Raising a lower bound a few Pauli strings at a time: two empty orbitals and two lone pairs of nitrosomethane with its N–O bond stretched to 2.85 Å, in a state of higher spin

Nitrosomethane (CH₃NO, SMILES CN=O), with its N–O bond stretched from 1.21 to 2.85 Å. Its heavy atoms lie in the xy plane. We keep 4 electrons in 4 localized RHF/6-31G* orbitals, and freeze the other 20. Filled in the mean field: 1 = p(N), 2 = pz(O). Empty: 3 = pz(N), 4 = p(O).

Here we take a higher spin than the mean field has, and keep the same orbitals and geometry.

With 3 up and 1 down electron there are 16 determinants, which fit in 4 qubits. Qubits 1 and 2 say which orbital has no up electron, as 00, 10, 01 or 11 for orbitals 1 to 4, and qubits 3 and 4 say which holds the down electron. In Pauli strings, with rounded coefficients in millihartree and without its constant or any very small terms, H is defined as this sum:
−70 Z1 + 12 Z2 + 65 Z3 − 18 Z4 + 18 X1X2 − 21 Y1Y2 + 4 Z1Z2 − 256 Z1Z3 + 8 Z1Z4 + 8 Z2Z3 − 18 X2X4 − 18 Z2Z4 + 17 X3X4 − 21 Y3Y4 − 15 Z3Z4 + 26 X1X2Z3 − 2 X1Z2X4 + 2 X1Z3X4 − 21 Y1Y2Z3 − 2 Z1X2X3 + 3 Z1Z2Z3 + 2 Z1X2X4 − 26 Z1X3X4 + 21 Z1Y3Y4 + 3 Z1Z3Z4 + 2 X2X3Z4 + 2 X2Z3X4 + 3 X1X2X3X4 − 3 X1X2Y3Y4 − 3 Y1Y2X3X4 + 2 Y1Y2Y3Y4 − 18 Z1X2Z3X4 − 19 Z1Z2Z3Z4

E₀ is the lowest eigenvalue of this H. Its energy is linear in the moments, the expectation values of Pauli strings. As H is real, we can take the state to be real, so that strings with an odd number of Y's have moment zero. Minimizing ⟨H⟩ over all values of the moments that meet a chosen set of necessary conditions is a semidefinite program, and gives a lower bound (the moment or sum-of-squares hierarchy, or bootstrap).

The conditions that we impose are:
- Box bounds: every moment is within ±1.
- The square O†O has ⟨O†O⟩ ≥ 0 for every real combination O of the operators in a chosen basis, so that their moment matrix ⟨A†B⟩ is positive semidefinite. The basis can hold 1 and any string on one or two qubits, times i if it has an odd number of Y's. Products follow from X² = Y² = Z² = 1, XY = iZ, YZ = iX and ZX = iY. A moment enters the program when it first appears in H or in a condition, so a larger basis can bring new unknowns. So we test a candidate on the known part of its matrix, leaving out the operators whose products with it are new moments.

This H is small enough to diagonalize, so we do that first. To make a trial state, we take the main kets of the exact lowest state, and optimize and round their amplitudes. This trial state, which we don't normalize, gives an upper bound. Its kets give the qubits in order, with Z = 1 on 0 and Z = −1 on 1.
ψ = 50|0000⟩ + 50|0101⟩ + 23|1010⟩ + 23|1111⟩ − 10|1100⟩ + 2|0011⟩ + |0110⟩
Its energy is U ≈ −336.925. By the gap we mean U minus the lower bound, and by a gain or loss a rise or fall of the lower bound. We also use E₀ to judge our progress and decide when to stop.

We start with these operators in the basis:
Basis: 1, Z1, Z3, Z1Z3
The bound is then −599.0.

At each step we look for single operators or small groups that would rule out the current minimizer, and shortlist them, mainly by cheap estimates that use ψ. We try each candidate by solving again, and keep the one that raises the bound most per operator. Those that we show or work through are picked afterwards: the winner, and a sample that favours large gains and violations. Choices are made before rounding, and ties or very near ties are broken arbitrarily. Gains, losses and computed bounds follow from the rounded gaps, so a very small gain or loss shows as zero. Moments, matrix entries, weights and other diagnostics are each rounded from unrounded values, so they can disagree in the last digits, or show as zero when small. Numbers are computed in floating point unless they are called proved. Proved bounds are rounded outwards, and the windows between them come from the printed numbers. By the minimizer we mean the optimal moments, taken near their analytic centre if they aren't unique.

The dual solution is a certificate: it writes ⟨H⟩ as the bound plus nonnegative terms, such as weighted squares. A term's slack is its value in ψ, so the slacks add up to the gap and show where the bound, or ψ, falls short. In a tight certificate, an operator's square can therefore have a large weight only if the operator nearly annihilates ψ. A certificate's split into squares isn't unique, so squares that we quote in different places can come from different splits. In tables, O combines the new operators, and perhaps some already in the basis, so that its square has a negative average at the minimizer.

Step 1. The gap is 262.1. We try 22 candidates, and show 9.
Terms with most slack, taking at most one from each block: 26(1 − ⟨Z1X3X4⟩) has 23; 26(1 + ⟨X1X2Z3⟩) has 21; 21(1 − ⟨Y3Y4⟩) has 20.
The off-diagonal moments that lower the minimizer's energy most, relative to ψ, are ⟨Z1X3X4⟩ = 1 (0.12 in ψ; coefficient −26 in ⟨H⟩, counting every term with this moment), ⟨X1X2Z3⟩ = −1 (−0.18 in ψ; coefficient 26 in ⟨H⟩) and ⟨Y3Y4⟩ = 1 (0.06 in ψ; coefficient −21 in ⟨H⟩).
add | O | ⟨O†O⟩ | in ψ | gain
Z4 | Z1 + Z4 − 1 | −3.0 | 1.7 | 22.0
X1X2 | Z1 − X1X2 − 1.4 | −1.6 | 1.8 | 41.1
X1X2, iX1Y2 | Z1 − X1X2 + iX1Y2 − 1 | −4.0 | 2.1 | 86.0
X1X2, iY3X4, Y3Y4 | Y3Y4 − 0.9 X1X2 − 0.5 iY3X4 − 0.9 | −3.4 | 2.5 | 128.6
iY1X2 | Z1 + 0.7 iY1X2 − 0.7 | −0.82 | 0.91 | 41.1
iY1X2, Y1Y2 | Z1 + iY1X2 + Y1Y2 − 1 | −4.0 | 2.1 | 86.0
Y1Y2, X3X4, iX3Y4 | X3X4 − 0.9 Y1Y2 + 0.5 iX3Y4 + 0.9 | −3.4 | 2.5 | 126.9
Z1Z4 | Z1 − Z1Z4 − 1 | −3.0 | 1.7 | 22.0
iX3Y4 | Z3 − Z1Z3 + iX3Y4 | −3.0 | 1.5 | 39.9
We keep X1X2 and iX1Y2. The new certificate has X1X2 in the square of Z3 − 0.85 Z1 − 0.84 Z1Z3 + 0.47 X1X2 + …, with weight 28, and its cross terms with X1X2 supply all of the coefficient 26 of ⟨X1X2Z3⟩ in ⟨H⟩.

Step 2. The gap is 176.1. We try 23 candidates, and show 7.
(a) The minimizer has ⟨X3X4⟩ = −1 (−0.03 in ψ; coefficient 17 in ⟨H⟩), ⟨Z1X3X4⟩ = 1 (0.12 in ψ; coefficient −26 in ⟨H⟩) and ⟨Z1⟩ = 1 (0.62 in ψ). For O = Z1 − X3X4 − 1,
⟨O†O⟩ = 3 − 2⟨Z1X3X4⟩ − 2⟨Z1⟩ + 2⟨X3X4⟩ = 3.00 − 2.00 − 2.00 − 2.00 = −3.00, against 1.5 in ψ.
Adding X3X4 would constrain ⟨Z1X3X4⟩, ⟨X3X4⟩ and ⟨X1X2X3X4⟩, whose box-bound terms have slack 23 + 17 + 5 = 45. It gains 43.3.
(b) For O = Z3 − Z1Z3 + iY3X4,
⟨O†O⟩ = 3 − 2⟨Z1⟩ + 2⟨X3X4⟩ − 2⟨Z1X3X4⟩ = 3.00 − 2.00 − 2.00 − 2.00 = −3.00, against 1.5 in ψ.
Adding iY3X4 would bring in the new moment ⟨X1Y2Y3X4⟩, and constrain ⟨Z1X3X4⟩ and ⟨X3X4⟩, whose box-bound terms have slack 23 + 17 = 40. It gains 39.2.
Gains from other candidates: Z4, Z1Z4 and iX2Y4 → 36.8; iY1X4 → 3.8; Z1Z4 → 22.0; X2X4 → 9.9; iX3Y4 → 38.4.
We keep X3X4.

Step 3. The gap is 132.8. We try 26 candidates, and show 8.
Off the diagonal, the energy is lowered most by ⟨Y3Y4⟩ = 1 (0.06 in ψ; coefficient −21 in ⟨H⟩) and ⟨Z1Y3Y4⟩ = −1 (−0.09 in ψ; coefficient 21 in ⟨H⟩).
The minimizer has ⟨Z1Z4⟩ = −1 (−0.02 in ψ), ⟨Z3Z4⟩ = 1 (0.02 in ψ) and ⟨Z1Z3⟩ = 0.99. For O = Z1Z3 + Z3Z4 − 1,
⟨O†O⟩ = 3 + 2⟨Z1Z4⟩ − 2⟨Z1Z3⟩ − 2⟨Z3Z4⟩ = 3.00 − 2.00 − 1.98 − 2.00 = −2.98, against 1.0 in ψ.
Adding Z3Z4 would bring in the new moment ⟨X1X2Z3Z4⟩, and constrain ⟨Y3Y4⟩, ⟨Z4⟩, ⟨Z3Z4⟩, ⟨Z1Z4⟩ and ⟨Z1Z3Z4⟩, whose box-bound terms have slack 20 + 18 + 15 + 8 + 3 = 64. It gains 32.7.
Other candidates:
add | O | ⟨O†O⟩ | in ψ | gain
Y1Y2 | Y1Y2 − 0.7 iX1Y2 − 0.7 X3X4 | −0.71 | 1.1 | 3.4
iX2Y3 | iX2Y3 − 0.7 Z1Z3 − 0.7 X3X4 | −0.82 | 2.7 | 2.5
Z2Z3, Z2Z4 | Z2Z3 − Z2Z4 + 1 | −3.0 | 1.0 | 26.6
X2X4 | Z3 + X2X4 − 1 | −2.9 | 1.0 | 9.5
iX2Y4 | X3X4 − 0.9 iX2Y4 − 0.7 Z1 + 0.7 | −0.30 | 1.8 | 1.6
iX3Y4 | Z3 − Z1Z3 + iX3Y4 | −2.8 | 1.5 | 44.4
Y3Y4 | Z1 + Y3Y4 − 1 | −2.8 | 1.5 | 37.5
We keep iX3Y4. The new certificate has iX3Y4 in the square of Z1 − 0.97 Z3 + 0.97 Z1Z3 − 0.83 iX3Y4 + …, with weight 13, and its cross terms with iX3Y4 supply all of the coefficient −21 of ⟨Y3Y4⟩ in ⟨H⟩.

Step 4. The gap is 88.4. We try 25 candidates, and show 8.
Terms with most slack: the square of Z3 − 0.98 Z1 − 0.83 Z1Z3 + 0.78 + … with weight 28 has 18; 15(1 − ⟨Z3Z4⟩) has 15.
Off the diagonal, the energy is lowered most by ⟨Y1Y2Y3Y4⟩ = −1 (0.74 in ψ; coefficient 2 in ⟨H⟩), ⟨Z1X2X4⟩ = −1 (0.64 in ψ; coefficient 2 in ⟨H⟩) and ⟨X2Z3X4⟩ = −1 (0.64 in ψ; coefficient 2 in ⟨H⟩).
The minimizer has ⟨Z1X2X4⟩ = −1 (0.64 in ψ; coefficient 2 in ⟨H⟩), ⟨Z1Z3Z4⟩ = −1 (−0.02 in ψ), ⟨Z3Z4⟩ = 1 (0.02 in ψ), ⟨Z1⟩ = 1.00 and ⟨X2X4⟩ = 1. For O = Z4 − Z1Z4 − 0.8 Z3 − 0.8 iX2Y4,
⟨O†O⟩ = 3.28 − 2⟨Z1⟩ − 1.6⟨Z3Z4⟩ − 1.6⟨X2X4⟩ + 1.6⟨Z1Z3Z4⟩ + 1.6⟨Z1X2X4⟩ = 3.28 − 2.00 − 1.60 − 1.60 − 1.60 − 1.60 = −5.12, against 1.4 in ψ.
Adding Z4, Z1Z4 and iX2Y4 would bring in the new moments ⟨X2X3⟩, ⟨X1X2Z4⟩ and ⟨Y1Y2Z4⟩, and constrain ⟨Z3Z4⟩, ⟨Z1Z4⟩, ⟨Z1X2X4⟩, ⟨Z1Z3Z4⟩ and 2 more, whose box-bound terms have slack 15 + 8 + 3 + 3 + 2 = 31. They gain 36.3, and separately they gain 22.0, 22.0 and 0.3.
Other candidates:
add | O | ⟨O†O⟩ | in ψ | gain
Z1Z4 | Z3 − Z1Z3 + Z1Z4 | −3.0 | 1.7 | 22.0
Z4 | Z3 − Z4 − Z1Z3 | −3.0 | 1.7 | 22.0
iY1X3 | X1X2 − 0.7 iX1Y2 + 0.7 iY1X3 | −0.81 | 1.8 | 1.8
iY1X4 | X1X2 − iY1X4 − 0.6 iX1Y2 − 0.6 Z1Z3 | −1.7 | 3.6 | 3.7
Z1Z4, Z3Z4 | Z1Z3 − Z1Z4 + Z3Z4 − 1 | −8.0 | <0.01 | 22.0
X2X4 | Z1 + X2X4 − 1 | −3.0 | 1.1 | 11.8
Z3Z4 | Z1 + Z3Z4 − 1 | −3.0 | 1.7 | 22.0
We keep Z1Z4. The new certificate has Z1Z4 in the square of Z1Z3 − 0.3 Z1Z4 − 0.2 Z3 − 0.53 + …, with weight 25.

Step 5. The gap is 66.4. We try 24 candidates, and show 7.
The minimizer has ⟨Z1Z2⟩ = −1 (0.02 in ψ), ⟨Z3Z4⟩ = 1.00 (0.02 in ψ) and ⟨Z1Z2Z3Z4⟩ = 1. For O = Z1Z3 − Z1Z4 + Z2Z3,
⟨O†O⟩ = 3 − 2⟨Z3Z4⟩ + 2⟨Z1Z2⟩ − 2⟨Z1Z2Z3Z4⟩ = 3.00 − 2.00 − 2.00 − 2.00 = −3.00, against 1.0 in ψ.
Adding Z2Z3 would bring in the new moment ⟨Z2Y3Y4⟩, and constrain ⟨Z2Z3⟩, ⟨Z1Z2⟩ and ⟨Z1Z2Z3⟩, whose box-bound terms have slack 8 + 4 + 3 = 15. It gains 21.3.
Other candidates:
add | O | ⟨O†O⟩ | in ψ | gain
Y1Y2 | Y1Y2 − 0.7 X1X2 − 0.7 X3X4 | −0.92 | 2.7 | 3.1
Z1Z2 | Z1Z2 + Z1Z3 − Z1Z4 | −3.0 | 1.0 | 22.1
iX1Y3 | X3X4 − 0.7 iX1Y3 + 0.7 iX3Y4 | −0.81 | 1.7 | 1.8
iY1X3 | X1X2 − 0.7 iX1Y2 + 0.7 iY1X3 | −0.81 | 1.8 | 1.7
Z2Z3, Z2Z4 | Z1Z3 − Z1Z4 + Z2Z3 − Z2Z4 | −8.0 | 0 | 27.1
X2X4 | Z1 + X2X4 − 1 | −3.0 | 1.1 | 17.6
We keep Z1Z2. To see why Z1Z2 and Z1Z4 go together, note that Z1Z2|0000⟩ = Z1Z4|0000⟩. So this ket of ψ is annihilated by Z1Z2 − Z1Z4. Its square averages to 0.068 in ψ, against 1.0 for Z1Z2 alone. The new certificate has Z1Z2 in the square of Z1Z2 − 0.76 Z1Z4 + 0.34 Z1Z3 + 0.19 X1X2 + …, with weight 12, and its cross terms with Z1Z2 supply −4.5 of the coefficient −21 of ⟨Y1Y2⟩ in ⟨H⟩.

Step 6. The gap is 44.3. We try 24 candidates, and show 9.
(a) The minimizer has ⟨Z1X2X4⟩ = −1 (0.64 in ψ; coefficient 2 in ⟨H⟩), ⟨X1Z2X4⟩ = 1 (0.17 in ψ; coefficient −2 in ⟨H⟩) and ⟨Y1Y2⟩ = 0.11. For O = iY1X4 − 0.7 X1X2 − 0.7 Z1Z2,
⟨O†O⟩ = 1.98 + 1.4⟨Z1X2X4⟩ − 1.4⟨X1Z2X4⟩ − 0.98⟨Y1Y2⟩ = 1.98 − 1.40 − 1.40 − 0.11 = −0.93, against 2.5 in ψ.
Adding iY1X4 would bring in the new moment ⟨X1X4⟩, and constrain ⟨Z1X2X4⟩, ⟨X1Z2X4⟩ and ⟨X1Z3X4⟩, whose box-bound terms have slack 3.3 + 1.7 + 1.6 = 6.6. It gains 5.6.
(b) The minimizer has ⟨X2Z3X4⟩ = −1 (0.64 in ψ; coefficient 2 in ⟨H⟩), ⟨Z3⟩ = 0.92 and ⟨X2X4⟩ = 1. For O = Z3 + X2X4 − 1,
⟨O†O⟩ = 3 + 2⟨X2Z3X4⟩ − 2⟨Z3⟩ − 2⟨X2X4⟩ = 3.00 − 2.00 − 1.84 − 2.00 = −2.84, against 1.0 in ψ.
Adding X2X4 would bring in the new moments ⟨X1X4⟩ and ⟨X2X3⟩, and constrain ⟨Z1X2X4⟩, ⟨X2Z3X4⟩, ⟨X2X3Z4⟩, ⟨X1Z2X4⟩ and 2 more, whose box-bound terms have slack 3.3 + 3.3 + 1.8 + 1.7 + 0.6 = 10.7. It gains 17.5.
Gains from other candidates: iY1X2, X1X4 and iY1X4 → 12.6; iY1X3 → 1.2; X1X4 → 2.6; iX2Y3 and iY3X4 → 10.0; iY2X3 → 1.6; iY3X4 → 3.6; Z3Z4 → 3.9.
We keep X2X4. Note that X2X4|0101⟩ = |0000⟩. These kets have amplitudes 50 and 50 in ψ, so they cancel in X2X4 − 1. Its square averages to 0.033 in ψ, against 1.0 for X2X4 alone. The new certificate has X2X4 in the square of X2X4 − 0.53 Z1Z3 − 0.38 Z1Z2 − 0.53 + …, with weight 17, and its cross terms with X2X4 supply all of the coefficient −18 of ⟨X2X4⟩ in ⟨H⟩.

Step 7. The gap is 26.82. We try 26 candidates, and show 10.
Terms with most slack: the square of Z3 − 0.99 Z1Z3 − 0.98 Z1 + 1.02 + … with weight 36 has 11; 2.0(1 + ⟨Y1Y2Y3Y4⟩) has 3.5; 3.0(1 − ⟨X1X2Y3Y4⟩) has 3.0.
Off the diagonal, the energy is lowered most by ⟨Z1Y3Y4⟩ = −0.27 (−0.09 in ψ; coefficient 21 in ⟨H⟩), ⟨Y1Y2Y3Y4⟩ = −1 (0.74 in ψ; coefficient 2 in ⟨H⟩), ⟨Z1X3X4⟩ = 0.24 (0.12 in ψ; coefficient −26 in ⟨H⟩) and ⟨X1X2Y3Y4⟩ = 1 (0.01 in ψ; coefficient −3 in ⟨H⟩).
add | O | ⟨O†O⟩ | in ψ | gain
Z2, iY1X3, iY2X4 | iY2X4 − 0.7 Z2 − 0.7 iY1X3 | −0.74 | 0.59 | 4.47
Z4 | X2X4 + 0.4 Z1 + 0.4 Z4 − 0.4 Z1Z4 − 1.2 | −0.10 | 0.23 | 0.50
Y1Y2 | X3X4 − 0.9 Y1Y2 + 0.7 iX1Y2 + 0.6 iX3Y4 − 0.5 X1X2 | −0.94 | 0.69 | 6.25
Y1Y2, Y3Y4 | Y3Y4 − 0.8 X1X2 + 0.8 Y1Y2 | −1.2 | 3.5 | 13.48
iX1Y3 | X3X4 − 0.8 iX1Y3 − 0.6 X1X2 | −0.42 | 0.82 | 1.08
iY1X3 | X1X2 + 0.8 iY1X3 − 0.6 X3X4 | −0.42 | 0.91 | 1.27
iY1X4 | Z1Z3 + 0.7 iY1X4 − 0.7 X2X4 | −0.75 | 0.35 | 2.20
X2X3 | Z1 − 0.7 Z3 − 0.7 X2X3 | −0.74 | 0.46 | 1.51
iX2Y3 | Z1Z3 − 0.7 iX2Y3 − 0.7 X2X4 | −0.75 | 0.43 | 2.34
Y3Y4 | X1X2 − 0.8 Y3Y4 − 0.6 X3X4 | −0.40 | 1.1 | 6.65
We keep Y1Y2 and Y3Y4.

Step 8. The gap is 13.34. We try 25 candidates, and show 10.
Off the diagonal, the energy is lowered most by ⟨Y1Y2Y3Y4⟩ = −0.74 (0.74 in ψ; coefficient 2 in ⟨H⟩), ⟨X3X4⟩ = −0.20 (−0.03 in ψ; coefficient 17 in ⟨H⟩) and ⟨Z1X3X4⟩ = 0.21 (0.12 in ψ; coefficient −26 in ⟨H⟩).
add | O | ⟨O†O⟩ | in ψ | gain
iY1, iY1Z3, Z1X4 | iY1Z3 + 0.9 Z1X4 − 0.2 iY1 | −0.054 | 1.3 | 0.05
iY1X2 | Z1Z3 + 0.5 Y1Y2 + 0.4 iY1X2 + 0.4 Y3Y4 − 1 | −0.051 | 0.58 | 0.92
X1X3, iY3X4 | X1X3 − 0.8 iY3X4 − 0.6 X2X4 | −0.42 | 0.82 | 2.51
iX1Y3 | X3X4 − 0.8 iX1Y3 − 0.6 X1X2 | −0.42 | 0.82 | 1.00
X1X4 | Z3 − 0.7 Z1 + 0.7 X1X4 | −0.78 | 0.37 | 1.86
iY1X4 | Z1Z3 + 0.7 iY1X4 − 0.7 | −0.78 | 0.37 | 2.04
X2X3 | Z1 − 0.7 Z3 − 0.7 X2X3 | −0.78 | 0.46 | 1.75
iX2Y3 | Z1Z3 − 0.7 iX2Y3 − 0.7 | −0.78 | 0.46 | 2.11
iX2Y4, iY2X4 | X2X4 − 0.7 iY2X4 + 0.6 iX2Y4 − 0.8 | −0.61 | 0.064 | 4.92
Z3Z4 | Z1Z2 − Z3Z4 + 0.6 Z3 | −0.60 | 0.36 | 3.99
We keep Z3Z4. Note that Z3Z4|0000⟩ = Z1Z4|0000⟩. So this ket of ψ is annihilated by Z3Z4 − Z1Z4. Its square averages to 0.068 in ψ, against 1.0 for Z3Z4 alone. The new certificate has Z3Z4 in the square of Z3Z4 − 0.69 Z1Z4 − 0.31 Z1Z2 − 0.12 Y3Y4 + …, with weight 30, and its cross terms with Z3Z4 supply 7.0 of the coefficient 17 of ⟨X3X4⟩ in ⟨H⟩.

Step 9. The gap is 9.35. We try 23 candidates, and show 7.
(a) The minimizer has ⟨Z1X2X3⟩ = 1 (0.12 in ψ; coefficient −2 in ⟨H⟩) and ⟨Z1Z3⟩ = 0.97. For O = Z1 − 0.7 Z3 − 0.7 X2X3,
⟨O†O⟩ = 1.98 − 1.4⟨Z1Z3⟩ − 1.4⟨Z1X2X3⟩ = 1.98 − 1.36 − 1.40 = −0.78, against 0.46 in ψ.
Adding X2X3 would bring in the new moments ⟨X1X3⟩, ⟨X1Z2X3⟩ and ⟨Z1X2X3Z4⟩. It gains 1.87.
(b) The minimizer has ⟨X1Z3X4⟩ = −1 (−0.18 in ψ; coefficient 2 in ⟨H⟩). For O = Z1Z3 + 0.7 iY1X4 − 0.7,
⟨O†O⟩ = 1.98 + 1.4⟨X1Z3X4⟩ − 1.4⟨Z1Z3⟩ = 1.98 − 1.40 − 1.36 = −0.78, against 0.37 in ψ.
Adding iY1X4 would bring in the new moments ⟨Y1Y3Z4⟩ and ⟨Y1Z3Y4⟩. It gains 2.22.
Gains from other candidates: Z4 → 0.09; iX1Y3 → 0.60; X1X4 → 1.76; iX2Y3 → 2.15; iY2X3 → 1.64.
We keep iY1X4.

If a square averages to −v at the minimizer, forcing it up to zero should raise the bound by about kv²/2, where k is its stiffness. A new operator often gains more than that, since it allows other squares too. One extra solve gives the stiffness of every square: 1/k = gᵀ(∇²Φ)⁻¹g, where g is the gradient of that average with respect to the independent moments, and Φ = −μ Σ log det is the interior-point solver's barrier, summed over the blocks and scalar inequalities, at the central path's point with μ = gap/200. These estimates can be a poor guide, so we leave them out at steps where box bounds account for much of the gap.

Step 10. The gap is 7.13. We try 21 candidates, and show 8.
(a) The minimizer has ⟨X2Z3X4⟩ = 0.010 (0.64 in ψ; coefficient 2 in ⟨H⟩), ⟨Z3⟩ = 0.213, ⟨Z4⟩ = 0.153 and ⟨X2X4⟩ = 0.9714. For O = X2X4 + 0.2 Z3 + 0.15 iX2Y4 − 1,
⟨O†O⟩ = 2.0625 + 0.4⟨X2Z3X4⟩ − 0.3⟨Z4⟩ − 2⟨X2X4⟩ − 0.4⟨Z3⟩ = 2.0625 + 0.0040 − 0.0459 − 1.9428 − 0.0852 = −0.0074, against 0.084 in ψ.
Adding iX2Y4 would bring in the new moments ⟨Y1Z2Y4⟩ and ⟨Z1Y2Y4⟩, and give the enlarged matrix the lowest eigenvalue −0.016, whose eigenvector's square has stiffness 200, which suggests a gain of 0.03. It gains 0.07.
(b) The minimizer has ⟨Z1X2X3⟩ = 1 (0.12 in ψ; coefficient −2 in ⟨H⟩) and ⟨Z1X2Z3X4⟩ = 0.97. For O = Z1Z3 − 0.7 iX2Y3 − 0.7 X2X4,
⟨O†O⟩ = 1.98 − 1.4⟨Z1X2X3⟩ − 1.4⟨Z1X2Z3X4⟩ = 1.98 − 1.40 − 1.36 = −0.78, against 0.43 in ψ.
Adding iX2Y3 would bring in the new moments ⟨Y1Z2Y3⟩, ⟨Z1Y2Y3⟩ and ⟨Y1X2Y3X4⟩, and give eigenvalue −0.48 and stiffness 180, so we expect 21, except that a gain can't exceed the gap. It gains 1.96.
Gains from other candidates: Z2 → 0.11; Z2 and Z4 → 2.06; X2X3 → 1.89; iY2X3 → 1.66; iX2Y4 and iY2X4 → 2.41; iY3X4 → 1.27.
We keep iX2Y3.

Step 11. The gap is 5.17. We try 23 candidates, and show 8.
Off the diagonal, the energy is lowered most by ⟨X3X4⟩ = −0.15 (−0.03 in ψ; coefficient 17 in ⟨H⟩), ⟨X2Z3X4⟩ = −0.01 (0.64 in ψ; coefficient 2 in ⟨H⟩), ⟨Z1X2X4⟩ = 0.00 (0.64 in ψ; coefficient 2 in ⟨H⟩) and ⟨Z1Y3Y4⟩ = −0.13 (−0.09 in ψ; coefficient 21 in ⟨H⟩).
add | lowest eigenvector of the enlarged matrix | eigenvalue −v | eigenvector's square in ψ | k | kv²/2 | gain
Z2 | 0.8 X2X4 − 0.4 Z1Z3 − 0.2 Z2 − 0.5 + … | −0.022 | 0.048 | 130 | 0.03 | 0.08
Z2, Z4 | 0.6 X2X4 − 0.5 Z2 + 0.5 Z4 − 0.4 + … | −0.17 | 0.033 | 160 | 2.3 | 1.98
iY1X2 | 0.7 iY1X4 − 0.5 iY1X2 − 0.4 Y3Y4 − 0.2 Z1 + … | −0.27 | 0.19 | 3.9 | 0.14 | 1.07
iX1Y3 | 0.6 Z1Z4 − 0.6 Z1Z2 + 0.5 iX1Y3 − 0.07 iX3Y4 + … | −0.49 | 0.29 | 1.2 | 0.14 | 0.17
X1X4 | 0.5 X1X2 − 0.5 X1X4 − 0.3 X2X4 + 0.4 + … | −0.13 | 0.030 | 60 | 0.51 | 1.04
X2X3 | 0.6 X3X4 − 0.5 X2X3 − 0.3 X2X4 + 0.3 + … | −0.16 | 0.074 | 75 | 1.0 | 1.14
iX2Y4 | 0.8 X2X4 − 0.4 Z1Z3 + 0.1 iX2Y4 − 0.4 + … | −0.018 | 0.046 | 200 | 0.03 | 0.09
iY3X4 | 0.6 iX2Y3 − 0.5 iY3X4 + 0.3 Y1Y2 − 0.3 X3X4 + … | −0.23 | 0.12 | 9.2 | 0.24 | 1.28
We keep iY3X4. The new certificate has iY3X4 in the square of Z3 − 0.97 Z1 + 0.28 iY3X4 + 0.53 + …, with weight 19, and its cross terms with iY3X4 supply 11 of the coefficient 17 of ⟨X3X4⟩ in ⟨H⟩.

Step 12. The gap is 3.89. We try 22 candidates, and show 8.
add | eigenvector | −v | in ψ | k | kv²/2 | gain
Z2 | 0.8 X2X4 − 0.4 Z1Z3 − 0.2 Z2 − 0.4 + … | −0.056 | 0.067 | 110 | 0.17 | 0.33
Z2, Z4 | 0.6 X2X4 − 0.5 Z2 + 0.4 Z4 − 0.4 + … | −0.18 | 0.025 | 160 | 2.6 | 2.48
iY1X2 | 0.6 iY1X2 − 0.5 iY1X4 + 0.3 Y1Y2 + 0.3 Z1 + … | −0.11 | 0.12 | 30 | 0.18 | 0.88
X1X3 | 0.7 Z1Z3 − 0.6 X2X4 − 0.3 X1X3 + 0.07 iX2Y3 + … | −0.11 | 0.048 | 2.7 | 0.02 | 0.05
iY1X3 | 0.7 X2X4 − 0.3 Z1Z3 − 0.3 iY1X3 − 0.4 + … | −0.026 | 0.056 | 30 | 0.01 | 0.07
Y1Y4 | 0.6 iY3X4 − 0.5 Y1Y4 − 0.4 Y3Y4 + 0.4 iY1X4 + … | −0.19 | 0.15 | 1.8 | 0.03 | 0.08
X2X3 | 0.6 X3X4 − 0.5 X2X3 − 0.3 iX2Y3 + 0.3 iY3X4 + … | −0.26 | 0.075 | 34 | 1.1 | 1.08
iX2Y4, iY2X4 | 0.6 X2X4 − 0.5 iY2X4 + 0.4 iX2Y4 − 0.3 + … | −0.18 | 0.027 | 200 | 3.2 | 2.47
We keep Z2 and Z4. Note that Z2|0000⟩ = Z4|0000⟩. So this ket of ψ is annihilated by Z2 − Z4. Its square averages to 0.068 in ψ, against 1.0 for Z2 alone. The new certificate has Z2 in the square of Z2 − 0.97 Z4 − 0.74 X2X4 + 0.73 + …, with weight 9.1.

Step 13. The gap is 1.413. We try 22 candidates, and show 8.
add | eigenvector | −v | in ψ | k | kv²/2 | gain
iY1X2 | 0.6 iY1X4 − 0.5 iY1X2 + 0.3 iY3X4 − 0.3 Y3Y4 + … | −0.12 | 0.055 | 4.5 | 0.032 | 0.258
iY1X2, iX1Y4, iY2X3 | 0.7 iY1X4 − 0.5 iY2X3 − 0.4 iY1X2 − 0.3 iX1Y4 + … | −0.31 | 0.17 | 7.1 | 0.34 | 0.888
Y1Y3 | 0.6 Z4 − 0.5 Z2 − 0.4 Y1Y3 − 0.3 + … | −0.13 | 0.11 | 2.6 | 0.022 | 0.030
X1X4 | 0.5 X1X2 − 0.5 X1X4 − 0.4 X2X4 + 0.4 + … | −0.090 | 0.011 | 88 | 0.36 | 0.591
iX1Y4 | 0.6 iY3X4 − 0.5 iX2Y3 + 0.1 iX1Y4 + 0.4 + … | −0.012 | 0.011 | 83 | 0.006 | 0.024
Y1Y4 | 0.6 iY3X4 − 0.5 Y1Y4 − 0.4 Y3Y4 + 0.4 iY1X4 + … | −0.24 | 0.19 | 1.2 | 0.035 | 0.035
X2X3 | 0.7 X3X4 − 0.5 X2X3 − 0.3 Y1Y2 − 0.3 iX2Y3 + … | −0.20 | 0.080 | 28 | 0.56 | 0.539
Z2Z3 | 0.6 Z2Z3 + 0.4 iY3X4 − 0.3 Z1Z2 − 0.3 iX2Y3 + … | −0.035 | 0.029 | 100 | 0.061 | 0.198
We keep X1X4. Note that X1X4|0101⟩ = X1X2|0000⟩. These kets have amplitudes 50 and 50 in ψ, so they cancel in X1X4 − X1X2. Its square averages to 0.033 in ψ, against 1.0 for X1X4 alone. The new certificate has X1X4 in the square of X1X2 − 0.88 X1X4 − 0.7 Z1Z3 + 0.99 + …, with weight 4.1, and its cross terms with X1X4 supply −7.1 of the coefficient −18 of ⟨X2X4⟩ in ⟨H⟩.

Steps 14 and 15, showing only what we keep:
step | gap | add | O | ⟨O†O⟩ | in ψ | gain
14 | 0.822 | iY1X3 | Z3Z4 − 0.8 Z1Z4 + 0.7 iY1X3 − 0.5 Z3 | −0.46 | 0.29 | 0.709
15 | 0.113 | X2X3 | X2X3 − X3X4 − 0.5 iX1Y2 + 0.4 Y1Y2 − 0.4 iX3Y4 | −0.068 | 0.037 | 0.081

With 18 operators added, the bound is −336.957 and the gap is 0.032. We stop here, because little is left to gain in this way.

Putting every allowed operator into the basis would leave a gap of 0.026.

To see which of the first 14 choices still matter, we take each out of the final basis in turn:
operators | gain when added | loss if removed now
X1X2, iX1Y2 | 86.0 | 31.2
X3X4 | 43.3 | 3.79
iX3Y4 | 44.4 | 1.135
Z1Z4 | 22.0 | 0.160
Z1Z2 | 22.1 | 1.215
X2X4 | 17.5 | 5.03
Y1Y2, Y3Y4 | 13.48 | 12.17
Z3Z4 | 3.99 | 0.563
iY1X4 | 2.22 | 0.732
iX2Y3 | 1.96 | 0.024
iY3X4 | 1.28 | 0.657
Z2, Z4 | 2.48 | 1.009
X1X4 | 0.591 | 0.618
iY1X3 | 0.709 | 0.490

A cheaper search takes the candidate with the highest score per operator at each step, without trying the others. Let −v be the lowest eigenvalue that the candidate's block would have at the minimizer, and s the average in ψ of that eigenvector's square. From the same start, each score picks up to 13 operators, and stops sooner if it finds no candidate that fits. These are its picks, and the gap after each:
By the violation v: Z4 → 240.1; X2X4 → 221.3; Z2 → 189.3; iX1Y2 → 138.9; X2X3 → 125.3; iX3Y4 → 84.9; X1X4 → 76.8; X3X4 → 48.2; X1X2 → 25.23; Y1Y2 and Y3Y4 → 8.87; Z1Z4 and Z2Z3 → 4.95.
By the relative violation v/(v + s): Z4 → 240.1; X2X4 → 221.3; Y1Y2 → 182.3; iY1X4 → 180.3; iY1X2 → 130.7; Z2 → 106.6; Z2Z4 → 105.1; Y2Y4 → 105.0; X2X3 → 87.6; X3X4 → 58.2; Z1Z2 → 54.0; Z1Z4 → 52.6; iX1Y2 → 52.2.
By their product v²/(v + s): Z1Z4 and Z3Z4 → 240.1; Z1Z2 → 200.3; X2X4 → 186.6; iX3Y4 → 123.6; Y1Y2 → 71.3; iY1X4 → 67.4; iY1X2 → 42.0; X3X4 → 19.45; X2X3 → 16.10; X1X2 and Y3Y4 → 4.62; X1X4 → 3.15.
The search above left 3.89 after 13 operators.

The sum-of-squares certificate for the conditions that we chose, rounded to rational numbers and verified in exact arithmetic, proves E₀ ≥ −336.957. These are some of its main squares:
weight | operator | slack
109 | Z3 − 0.99 Z1 − 0.16 Z1Z3 + 0.16 + … | 0.017
22 | Z1Z3 − 0.4 X2X4 − 0.35 Z4 − 0.59 + … | 0.007
13 | Z3Z4 − 0.69 Z1Z2 − 0.3 Z1Z4 + 0.14 X2X4 + … | 0.001
5.9 | X1X2 − 0.95 X1X4 − 0.49 X2X4 + 0.48 + … | 0.003
4.4 | Z4 − 0.96 Z2 + 0.44 X2X4 − 0.43 + … | 0.002
3.5 | Z1Z4 + 0.99 X2X4 − 0.96 Z1Z2 − 0.99 + … | 0.002

With the trial state, we have proved −336.957 ≤ E₀ ≤ −336.924, a window of 0.033. Our earlier diagonalization gave E₀ ≈ −336.950, so the lower bound is off by 0.007 and the upper by 0.026.